Entropy of a three-state model with exclusions up to second neighbours on the square lattice

Each site of the infinite square lattice is in one of the states a, b, c. Nearest neighbours may not form the pairs bc or cc, and diagonal neighbours may not form the pair ac, in either order. All allowed configurations have weight 1. Bound κ = lim Z^(1/N), where Z sums these weights on a rectangle of N sites with free boundaries. The entropy per site is ln κ.

Bounds are rounded outwards (lower ones down, upper ones up), and the gaps between them come from the printed numbers.

Let λₙ and μₙ be the growth factors of Z per row on an open strip and on a cylinder, with rows of n sites. Building Z column by column instead uses a matrix S that is symmetric, because the weights are mirror symmetric. Rayleigh's principle for S, with half of a strip as trial vector, gives κ^(n−m) ≥ λₙ/λₘ for odd m < n, and tr Sⁿ gives κⁿ ≤ μₙ for even n (Calkin–Wilf).

Each growth factor is the top eigenvalue of a transfer matrix T. Rows equivalent under spatial symmetry form one class, as do those joined by a slash, which continue alike. Entry (i, j) sums the weights of all rows of class j that can follow one of class i. Rows that are forbidden, or that nothing can follow, are left out.

Strip of 1, on a, b, c: T = [1 1 1; 1 1 0; 1 0 0] has the characteristic factor x³ − 2x² − x + 1, so λ₁ ≈ 2.2470.
Strip of 2, on aa/bb, ab, ac: T = [2 2 0; 2 2 1; 0 1 1] has the characteristic factor x³ − 5x² + 3x + 2, so λ₂ ≈ 4.1642. Closing it changes nothing, so μ₂ = λ₂.
Strip of 3, on aaa/aab/bbb, aac, aba, abb, aca, bab, bac, cac: T = [4 0 1 2 0 1 0 0; 0 0 1 1 0 0 0 0; 4 2 1 2 0 1 2 1; 4 1 1 2 0 1 1 0; 0 0 0 0 0 1 2 1; 4 0 1 2 1 1 0 0; 0 0 1 1 1 0 0 0; 0 0 1 0 1 0 0 0] maps (37, 10, 43, 40, 8, 38, 11, 6) to (309, 83, 357, 330, 66, 317, 91, 51), so 330/40 ≤ λ₃ ≤ 51/6. Numerically, λ₃ ≈ 8.3149.
Cylinder of 3, on aaa/aab/bbb, aac, abb: T = [5 0 3; 0 0 1; 5 1 3] has the characteristic factor x³ − 8x² − x + 5, so μ₃ ≈ 8.0471.
Strip of 4, on aaaa/aaab/aabb/baab/bbbb, aaac/baac, aaba/abbb, aaca, abab, abac, abba, acab, acac, babb, bbac, caac: T = [7 0 4 0 2 0 1 0 0 2 0 0; 0 0 2 0 1 0 1 0 0 0 0 0; 7 2 4 0 2 1 1 0 0 2 1 0; 0 0 0 0 1 1 0 0 0 1 1 0; 7 2 4 1 2 1 1 1 1 2 1 0; 0 0 2 1 1 1 1 1 1 0 0 0; 7 4 4 0 2 2 1 0 0 2 2 1; 0 0 0 0 1 1 0 1 1 1 1 0; 0 0 0 0 1 1 0 1 1 0 0 0; 7 0 4 1 2 0 1 1 0 2 0 0; 0 0 2 1 1 0 1 1 0 0 0 0; 0 0 0 0 0 0 1 0 0 0 0 0] maps (117, 31, 125, 19, 128, 36, 133, 21, 12, 119, 33, 8) to (1946, 511, 2077, 316, 2129, 599, 2216, 349, 197, 1986, 551, 133), so 197/12 ≤ λ₄ ≤ 551/33. Numerically, λ₄ ≈ 16.635.
Cylinder of 4, on aaaa/aaab/aabb/bbbb, aaac, abab, abac, abbb, acac: T = [10 0 2 0 4 0; 0 0 1 0 1 0; 10 2 2 2 4 1; 0 0 1 2 1 1; 10 1 2 1 4 0; 0 0 1 2 0 1] maps (47, 6, 49, 7, 48, 4) to (760, 97, 790, 115, 773, 67), so 773/48 ≤ μ₄ ≤ 67/4. Numerically, μ₄ ≈ 16.149.
Cylinder of 6, on aaaaaa/aaaaab/aaaabb/aaabbb/aabaab/aabbbb/bbbbbb, aaaaac/aabaac, aaabab/aababb/abbbbb, aaabac/aabbac, aaacac, aacaac, ababab, ababac, ababbb, abacac, abbabb, abbbac, acacac: T = [29 0 24 0 0 0 2 0 6 0 3 0 0; 0 0 4 0 0 0 1 0 2 0 1 0 0; 29 2 24 4 0 0 2 1 6 0 3 1 0; 0 0 4 2 0 0 1 1 2 0 1 1 0; 0 0 0 0 0 0 1 1 1 0 0 1 0; 0 0 0 0 0 0 0 0 0 0 1 0 0; 29 6 24 12 3 0 2 3 6 3 3 3 1; 0 0 4 4 1 0 1 3 2 3 1 2 1; 29 4 24 8 1 0 2 2 6 1 3 2 0; 0 0 0 0 0 0 1 3 1 3 0 1 1; 29 4 24 8 0 1 2 2 6 0 3 2 0; 0 0 4 4 1 0 1 2 2 1 1 2 0; 0 0 0 0 0 0 1 3 0 3 0 0 1], so μ₆ ≈ 64.825.

Each eigenvalue lies between a Rayleigh quotient and the largest ratio (Tv)ᵢ/vᵢ of a positive vector (Collatz–Wielandt), and what follows uses those enclosures unrounded, or the exact values. The table takes the best m, and gives the least gap so far in ln κ over the entropy, Δ ≈ 0.695 per site.
n | m | κ ≥ | κ ≤ | gap/Δ | time
2 | 1 | 1.8532 | 2.0407 | 14% | <0.01 s
3 | 1 | 1.9236 | – | 8.5% | <0.01 s
4 | 3 | 2.0006 | 2.0047 | 0.29% | <0.01 s
5 | 3 | 2.0022 | – | 0.18% | <0.01 s
6 | 5 | 2.004179 | 2.004273 | 0.0067% | <0.01 s
7 | 5 | 2.004216 | – | 0.0041% | <0.01 s
8 | 7 | 2.0042637 | 2.0042662 | 0.00018% | 0.06 s
9 | 7 | 2.0042646 | – | 0.00011% | 0.04 s
10 | 9 | 2.004265918 | 2.004265985 | 4.8×10⁻⁶% | 0.8 s
11 | 9 | 2.004265944 | – | 2.9×10⁻⁶% | 0.7 s
12 | 11 | 2.0042659788 | 2.0042659807 | 1.4×10⁻⁷% | 9 s

Parity matters here: μ₃^(1/3) = 2.00391 is below κ.

Altogether 0.69527789836 ≤ ln κ ≤ 0.69527789932. With activities exp(∓0.0001) for state a, μ₁₂ gives κ ≤ 2.0041659953 and κ ≤ 2.0043659760. By convexity, with κ ≥ 2.0042659788, its share ρ of the sites obeys 0.498865 ≤ ρ ≤ 0.498910.